Ground state of 22 particles with the image-screened repulsion 1/r − 1/√(r² + 1) in a 2D harmonic trap

22 identical classical particles move in 2 dimensions, each with the energy U = ρ²/2 at distance ρ from the centre. Each of the 231 pairs adds v = 1/r − 1/√(r² + 1), with r the straight-line distance. Enclose the lowest energy E₀ over all configurations.

Bounds are rounded outwards (lower ones down, upper ones up). Gaps come from the printed bounds.

The tangent in r² at r = 1.9 gives v ≥ 0.14136 − 0.022383r² (rounded outwards). As Σ_pairs r² ≤ 22 Σρ², each particle is left with U − 0.492426ρ² ≥ 0, and E₀ ≥ 32.6. A regular 22-gon at ρ = 1.79 has the distances 0.509, 1.009, 1.487, 1.935, 2.344, 2.706, 3.012, 3.256, 3.435, 3.544, 3.58. Unrounded, they give v = 1.07, 0.287, 0.114, 0.0576, 0.0342, 0.0229, 0.0169, 0.0135, 0.0116, 0.0106, 0.0103, with U = 1.6021, so E₀ ≤ 71.5.

The best of 600 numerical descents (2 mirror lines), with its particles grouped by ρ, and with distances and energies from the unrounded positions:
particles | ρ | azimuths φ (°) | nearest r | ΣU | Σv within
2 | 0.374 | 76 256 | 0.747 | 0.140 | 0.537
2 | 0.924 | 166 346 | 0.823 | 0.853 | 0.065
6 | 1.14 to 1.21 | 31 76 120 211 256 300 | 0.82 to 0.84 | 4.054 | 2.158
12 | 1.88 to 2.03 | 0 29 59 92 122 151 180 209 239 272 302 331 | 0.9 to 0.94 | 23.332 | 4.579
Pairs between rows add 1.181 (1 with 2), 2.998 (1 with 3), 1.392 (1 with 4), 2.445 (2 with 3), 2.108 (2 with 4), 7.043 (3 with 4). The total, verified and rounded up, gives E₀ ≤ 52.885.

Let K(x, x′) = Σ_m K_m(ρ, ρ′) cos m(φ − φ′). If each K_m is a positive semidefinite form in a few functions of ρ, then Σ_ij K, with i = j included, is a sum of squares. Subtracting it and sharing the one-body terms among the pairs gives E₀ ≥ 231 min [v − 2K(x, x′) + W(x) + W(x′)] with W = [U − K(x, x)]/21. With functions adapted to the trial configuration above, a semidefinite program picks K at sampled positions, and the minimum is then bounded rigorously on small cells, and far out by the growth of U. Its dual, the relaxed optimum, is a pair distribution that no configuration need have. The table gives its (uncertified) particle count and mean ρ in zones cut midway between the rows above. Gaps are relative to 22a|v′(a)| = 17.3, with a = 0.896 the median nearest distance.
functions for m = 0, 1, … | relaxed optimum | lower bound | gap | seconds
3 2 1 1 1 | 0.38 at 0.43, 5.96 at 0.96, 9.53 at 1.2, 6.13 at 1.98 | 42.6 | 59% | 3.9
4 3 2 2 2 1 1 | 2.36 at 0.55, 3.86 at 0.76, 1.22 at 1.39, 14.56 at 1.77 | 49.06 | 22% | 4.3
6 4 4 3 3 2 2 2 1 1 1 | 1.64 at 0.31, 3.72 at 0.91, 4.43 at 1.18, 12.21 at 1.94 | 52.137 | 4.3% | 6.4
8 6 6 5 5 4 4 3 3 3 2 2 1 1 1 1 | 2.91 at 0.48, 0.37 at 0.93, 7.08 at 1.18, 11.64 at 1.98 | 52.749 | 0.79% | 12
10 9 8 7 7 7 6 6 5 5 4 4 4 3 3 2 2 2 1 1 1 1 | 2.32 at 0.42, 1.56 at 0.93, 6.31 at 1.18, 11.81 at 1.98 | 52.802 | 0.48% | 22

A harmonic costs nothing on a thin ring where its own sum vanishes. On the trial's largest row, the unrounded angles give Σ_ij cos m(φ − φ′) = 0, 0.13, 0, 0.04, 0, 0.05, 0, 0.23, 0, 2.7, 0, 134.23, 0, 6.79 for m = 1 to 14. Of the best kernel's gap of 0.083 (with shares from unrounded values), 13% is the trial's Σ_ij K, led by m = 4 (3%). Passing from sampled positions to whole cells loses 62%, and the rest is pairs above the minimum.

The number n of particles with ρ < 1.5625 is 10 in the trial and 10.19 in the best kernel's relaxed optimum. Once n is fixed, pairs with two, one or no particles there can have separate minima. For n = 10 a new kernel gives 45 × 0.228373 + 120 × 0.228556 + 66 × 0.22916 ≥ 52.828. One more kernel is made for n = 0 to 9 together and one for n = 11 to 22 together (57 s in all), and each n takes the best bound from any kernel, the earlier ones included:
n | E, at least
0 to 7 | 52.963
8 | 52.910
9 | 52.857
10 | 52.828
11 | 52.839
12 | 52.863
13 to 22 | 52.888
Bounds above 52.885 rule out all but n = 9 to 12 for a ground state. In all, 52.828 ≤ E₀ ≤ 52.885, a gap of 0.33% against the tangent's 117%.